Two-electron density-matrix bounds for borole (C₄H₅B), (10e, 11o)

The model geometry is planar C2v, with these bond lengths in Å: C1–C2, C3–C4 1.34; C1–C4 1.49; B–C2, B–C3 1.58; C1–H1, C4–H5 1.08; C2–H2, C3–H4 1.08; B–H3 1.17. Angles: C3–B–C2 103°, H2–C2–B 130°, H1–C1–C2 127°. H is the Coulomb Hamiltonian of 10 electrons in the 11 natural orbitals of a ¹A₁ CASSCF/def2-SVP solution, with 12 inner orbitals (7 a₁, 5 b₂) kept full. This finite model is defined by its integrals in double precision, and its lower bounds say nothing about the continuum.

Orbitals (C2v labels; main atomic weights; outer means beyond the valence shells):
1 (a₁): σ(C1–H1, C4–H5); H1/H5 1s 43%, C1/C4 2p 42%
2 (b₂): σ(C1–H1, C4–H5); H1/H5 1s 46%, C1/C4 2p 38%
3 (a₁): σ(B–H3); H3 1s 50%, B 2p 34%
4 (b₁): π(C–C); C1/C4 2p 56%, C2/C3 2p 38%
5 (a₂): π(C1–C2, C3–C4); C2/C3 2p 61%, C1/C4 2p 38%
6 (b₁): mixed π; C2/C3 2p 48%, C1/C4 2p 44%
7 (a₂): π*(C–C); C1/C4 2p 62%, C2/C3 2p 37%
8 (b₂): σ*(C1–H1, C4–H5); H1/H5 1s 53%, C1/C4 2p 25%
9 (a₁): σ*(C1–H1, C4–H5); H1/H5 1s 54%, C1/C4 2p 25%
10 (a₁): σ*(B–H3); H3 1s 48%, B 2p 25%
11 (b₁): partly outer

The determinant Φ with occupations |22222000000⟩ lies at −178.8733 hartree. E is H's lowest singlet eigenvalue, in millihartree (mEh) from there, and −E will be called the correlation energy. How closely does each positivity condition bound E, and what does it forbid?

Energy bounds are rounded outwards (lower ones down, upper ones up). The gaps and percentages that follow come from the printed numbers, and are rounded down where marked ≥.

⟨H⟩ is linear in the one- and two-electron density matrices (the moments), so its minimum under conditions that every state obeys is a lower bound, here certified in interval arithmetic. The minimizing moments are called the optimum. With annihilators a, occupations n = a†a and their total N, ⟨B†B⟩ ≥ 0 for any linear combination B of monomials aa (D), a†a† (Q) or a†a (G). For aaa (T1) or a†aa (T2), the three-electron terms cancel in ⟨B†B + BB†⟩ ≥ 0. The moments are spin-invariant, and obey the sum rules ⟨X(N − 10)⟩ = ⟨XS_z⟩ = 0 for X = 1 or a†a. So the 10 electrons form 15 singlet and 30 triplet pairs, and the 12 holes 21 and 45. The 1,033 distinct moments fill blocks of these sizes.
operators | A₁ | A₂ | B₁ | B₂
D, Q, spin 0 | 22 | 14 | 16 | 14
D, Q, spin 1 | 11 | 14 | 16 | 14
G, spin 0 | 33 | 28 | 32 | 28
G, spin 1 | 33 | 28 | 32 | 28
T1, spin 1/2 | 112 | 108 | 112 | 108
T1, spin 3/2 | 36 | 44 | 41 | 44
T2, spin 1/2 | 340 | 326 | 339 | 326
T2, spin 3/2 | 148 | 152 | 153 | 152

H couples Φ by V = 133 mEh to a function with occupations |22211110000⟩ that lies Δ = 899 above it, so those two alone reach about Δ/2 − √(V² + Δ²/4) = −19. Full CI (15,416 ¹A₁ functions) gives a state Ψ with the leading weights |22222000000⟩ 0.877, |22211110000⟩ 0.039, |22220200000⟩ 0.031, |22202200000⟩ 0.0094, |11222001100⟩ 0.0069, |22220020000⟩ 0.0069 and occupations 1.982, 1.981, 1.978, 1.926, 1.877, 0.129, 0.070, 0.018, 0.018, 0.014, 0.008. Ψ proves E ≤ −115.1679 and is numerically exact, so a lower bound's gap to that is its own slack. Among cheaper upper bounds, CISD (137 functions) gives −105.9, CISDT (889 functions) gives −106.1 and CISDTQ (3,453 functions) gives −114.87.

In the ladder, Pauli caps each spin orbital at one electron. An eigenvalue is the least value of a condition's mean square over B with coefficients of norm 1, and the last column has those below −10⁻⁵ of the next two conditions, at each optimum.
conditions | E ≥ | gap | gap over −E | seconds | eigenvalues
D | −5594 | 5478.8321 | 4757% | 1.1 | Q −4.0, G −20
D+Pauli | −4091 | 3975.8321 | 3452% | 1.0 | Q −1.0, G −6.5
DQ | −1087 | 971.8321 | 844% | 1.1 | G −3.5, T1 −0.50
DG | −126.00 | 10.8321 | 9.4% | 1.7 | Q −0.027, T1 −0.028
DQG | −122.65 | 7.4821 | 6.5% | 1.8 | T1 −0.0074, T2 −0.015
DQG+T1 | −117.153 | 1.9851 | 1.7% | 5.5 | T2 −0.0036
DQG+T2 | −115.2806 | 0.1127 | 0.098% | 33 | –
DQG+T1+T2 | −115.2806 | 0.1127 | 0.098% | 28 | –

D alone lets orbital 3 [σ(B–H3)] hold 4.99 electrons, and Pauli closes 27% of the D gap.

The D+Pauli optimum violates Q, for example on orbital 4 [π(C–C)]. For B = a†₄↑a†₄↓, B†B = (1−n₄↑)(1−n₄↓) = 1 − n₄↑ − n₄↓ + n₄↑n₄↓ has the mean 0.016 in Ψ, but −0.980 in that optimum. In all, Q closes 76% of the D+Pauli gap. Imposing this inequality alone gives E ≥ −4047, or 1.5% of the gain from Q.

The DQ optimum violates G, for example on orbitals 1, 2 [σ(C1–H1, C4–H5)], 6 [mixed π] and 7 [π*(C–C)]. Take B₁ = a†₂↓a₇↓ and B₂ = a†₁↑a₆↑.
rounded mean of | Ψ | DQ
B₁†B₁ = (1−n₂↓)n₇↓ = n₇↓ − n₂↓n₇↓ | 0.001 | −0.081
B₂†B₂ = (1−n₁↑)n₆↑ = n₆↑ − n₁↑n₆↑ | 0.001 | −0.099
B₁†B₂ = a†₇↓a₂↓a†₁↑a₆↑ = −a†₁↑a†₇↓a₆↑a₂↓ | 0.000 | −0.598
The last column's −0.099 for B₂ is already impossible, and the cross term makes it worse. For B = B₁ + B₂, ⟨B†B⟩ = −0.081 − 0.099 − 2×0.598 = −1.376, against 0.002 in Ψ. In all, G closes 99.2% of the DQ gap. Imposing this 2×2 block alone gains next to nothing. All of G on these 4 orbitals gives E ≥ −1083, or 0.4% of the gain from G.

The DG optimum violates Q, for example on orbitals 5 [π(C1–C2, C3–C4)], 6 [mixed π] and 7 [π*(C–C)]. Take B₁ = a†₇↑a†₇↓, B₂ = a†₆↑a†₆↓ and B₃ = a†₅↑a†₅↓.
rounded mean of | Ψ | DG
B₁†B₁ = (1−n₇↑)(1−n₇↓) = 1 − n₇↑ − n₇↓ + n₇↑n₇↓ | 0.9440 | 0.9456
B₂†B₂ = (1−n₆↑)(1−n₆↓) = 1 − n₆↑ − n₆↓ + n₆↑n₆↓ | 0.9145 | 0.9007
B₃†B₃ = (1−n₅↑)(1−n₅↓) = 1 − n₅↑ − n₅↓ + n₅↑n₅↓ | 0.0407 | 0.0403
B₁†B₂ = a₇↓a₇↑a†₆↑a†₆↓ = a†₆↑a†₆↓a₇↓a₇↑ | 0.0216 | 0.0263
B₁†B₃ = a₇↓a₇↑a†₅↑a†₅↓ = a†₅↑a†₅↓a₇↓a₇↑ | −0.0843 | −0.0763
B₂†B₃ = a₆↓a₆↑a†₅↑a†₅↓ = a†₅↑a†₅↓a₆↓a₆↑ | −0.1716 | −0.1884
For B = B₁ + 2B₂ + 9B₃, the last column gives ⟨B†B⟩ = 0.9456 + 4×0.9007 + 81×0.0403 + 4×0.0263 − 18×0.0763 − 36×0.1884 = −0.2379, against 0.2901 in Ψ. In all, Q closes 31% of the DG gap. Imposing this 3×3 block alone gives E ≥ −125.98, or 0.6% of the gain from Q. All of Q on these 3 orbitals gives E ≥ −125.98, or 0.6% of that gain.

The DQG optimum violates T1, for example on orbitals 4 [π(C–C)], 5 [π(C1–C2, C3–C4)] and 7 [π*(C–C)]. For B = a₇↑a₅↑a₄↑ (braces are anticommutators), {B†, B} = n₄↑n₅↑n₇↑ + (1−n₄↑)(1−n₅↑)(1−n₇↑) = 1 − n₄↑ − n₅↑ − n₇↑ + n₄↑n₅↑ + n₄↑n₇↑ + n₅↑n₇↑ has the mean 0.001 in Ψ, but −0.003 in that optimum. In all, T1 closes 73% of the DQG gap. Imposing this inequality alone gives E ≥ −122.53, or 2.2% of the gain from T1. All of T1 on these 3 orbitals gives E ≥ −122.46, or 3.5% of that gain.

The DQG optimum violates T2, for example on orbitals 4 [π(C–C)], 5 [π(C1–C2, C3–C4)], 6 [mixed π] and 7 [π*(C–C)]. Take B₁ = a†₅↓a₇↑a₄↑ and B₂ = a†₄↓a₆↑a₄↑.
rounded mean of | Ψ | DQG
{B₁†, B₁} = n₄↑(1−n₅↓)n₇↑ + (1−n₄↑)n₅↓(1−n₇↑) = n₅↓ − n₄↑n₅↓ + n₄↑n₇↑ − n₅↓n₇↑ | 0.0178 | 0.0133
{B₂†, B₂} = n₄↑(1−n₄↓)n₆↑ + (1−n₄↑)n₄↓(1−n₆↑) | 0.0156 | 0.0069
{B₁†, B₂} = −[n₄↑ + (1−n₄↑)]a†₄↓a†₇↑a₆↑a₅↓ = −a†₄↓a†₇↑a₆↑a₅↓ | −0.0158 | −0.0130
In the last column the cross term's size exceeds the Cauchy–Schwarz limit √(0.0133×0.0069) = 0.0096. For B = B₁ + B₂, ⟨B†B + BB†⟩ = 0.0133 + 0.0069 − 2×0.0130 = −0.0058, against 0.0018 in Ψ. In all, T2 closes 98% of the DQG gap. Imposing this 2×2 block alone gives E ≥ −122.53, or 1.6% of the gain from T2. All of T2 on these 4 orbitals gives E ≥ −122.02, or 8.5% of that gain.

The DQG+T1 optimum violates T2, for example on orbitals 5 [π(C1–C2, C3–C4)], 10 [σ*(B–H3)] and 11 [partly outer]. Take B₁ = a†₁₁↓a₁₀↑a₅↑ and B₂ = a†₁₀↓a₁₁↑a₅↑.
rounded mean of | Ψ | DQG+T1
{B₁†, B₁} = n₅↑n₁₀↑(1−n₁₁↓) + (1−n₅↑)(1−n₁₀↑)n₁₁↓ = n₁₁↓ + n₅↑n₁₀↑ − n₅↑n₁₁↓ − n₁₀↑n₁₁↓ | 0.0067 | 0.0080
{B₂†, B₂} = n₅↑(1−n₁₀↓)n₁₁↑ + (1−n₅↑)n₁₀↓(1−n₁₁↑) | 0.0040 | 0.0025
{B₁†, B₂} = −[n₅↑ + (1−n₅↑)]a†₁₀↑a†₁₀↓a₁₁↓a₁₁↑ = −a†₁₀↑a†₁₀↓a₁₁↓a₁₁↑ | −0.0050 | −0.0051
In the last column the cross term's size exceeds the Cauchy–Schwarz limit √(0.0080×0.0025) = 0.0045. For B = B₁ + 2B₂, ⟨B†B + BB†⟩ = 0.0080 + 4×0.0025 − 4×0.0051 = −0.0024, against 0.0027 in Ψ. In all, T2 closes 94% of the DQG+T1 gap. Imposing this 2×2 block alone gains next to nothing. All of T2 on these 3 orbitals gains next to nothing.

The optima's moments, here and above, are uncertified. In this selection, n with no arrow counts both spins, and S is an orbital's spin.
rounded mean of | Ψ | DQG+T1+T2 | DQG+T1 | DQG | DQ
n₁ | 1.982 | 1.982 | 1.982 | 1.980 | 1.053
n₂ | 1.981 | 1.981 | 1.978 | 1.978 | 1.008
n₃ | 1.978 | 1.978 | 1.978 | 1.978 | 1.003
n₄ | 1.926 | 1.926 | 1.926 | 1.926 | 1.000
n₅ | 1.877 | 1.877 | 1.873 | 1.858 | 0.995
n₆ | 0.129 | 0.129 | 0.135 | 0.145 | 0.978
n₇ | 0.070 | 0.070 | 0.070 | 0.072 | 0.944
n₈ | 0.018 | 0.018 | 0.018 | 0.021 | 0.821
n₉ | 0.018 | 0.018 | 0.019 | 0.020 | 0.814
n₁₀ | 0.014 | 0.014 | 0.014 | 0.014 | 0.981
n₁₁ | 0.008 | 0.008 | 0.008 | 0.009 | 0.402
a†₆↑a†₆↓a₅↓a₅↑ | −0.172 | −0.172 | −0.172 | −0.184 | 0.001
a†₆↑a†₆↓a₄↓a₄↑ | −0.097 | −0.097 | −0.097 | −0.094 | −0.003
a†₇↑a†₇↓a₅↓a₅↑ | −0.084 | −0.084 | −0.084 | −0.084 | −0.003
S₆·S₇ | −0.028 | −0.028 | −0.027 | −0.026 | −0.004
S₄·S₅ | −0.028 | −0.028 | −0.027 | −0.027 | −0.001

So −115.2806 ≤ E ≤ −115.1679. CISD provably holds at least 105.9/122.65 ≥ 86.3% of the correlation energy by DQG, and 105.9/115.2806 ≥ 91.8% by DQG+T1+T2.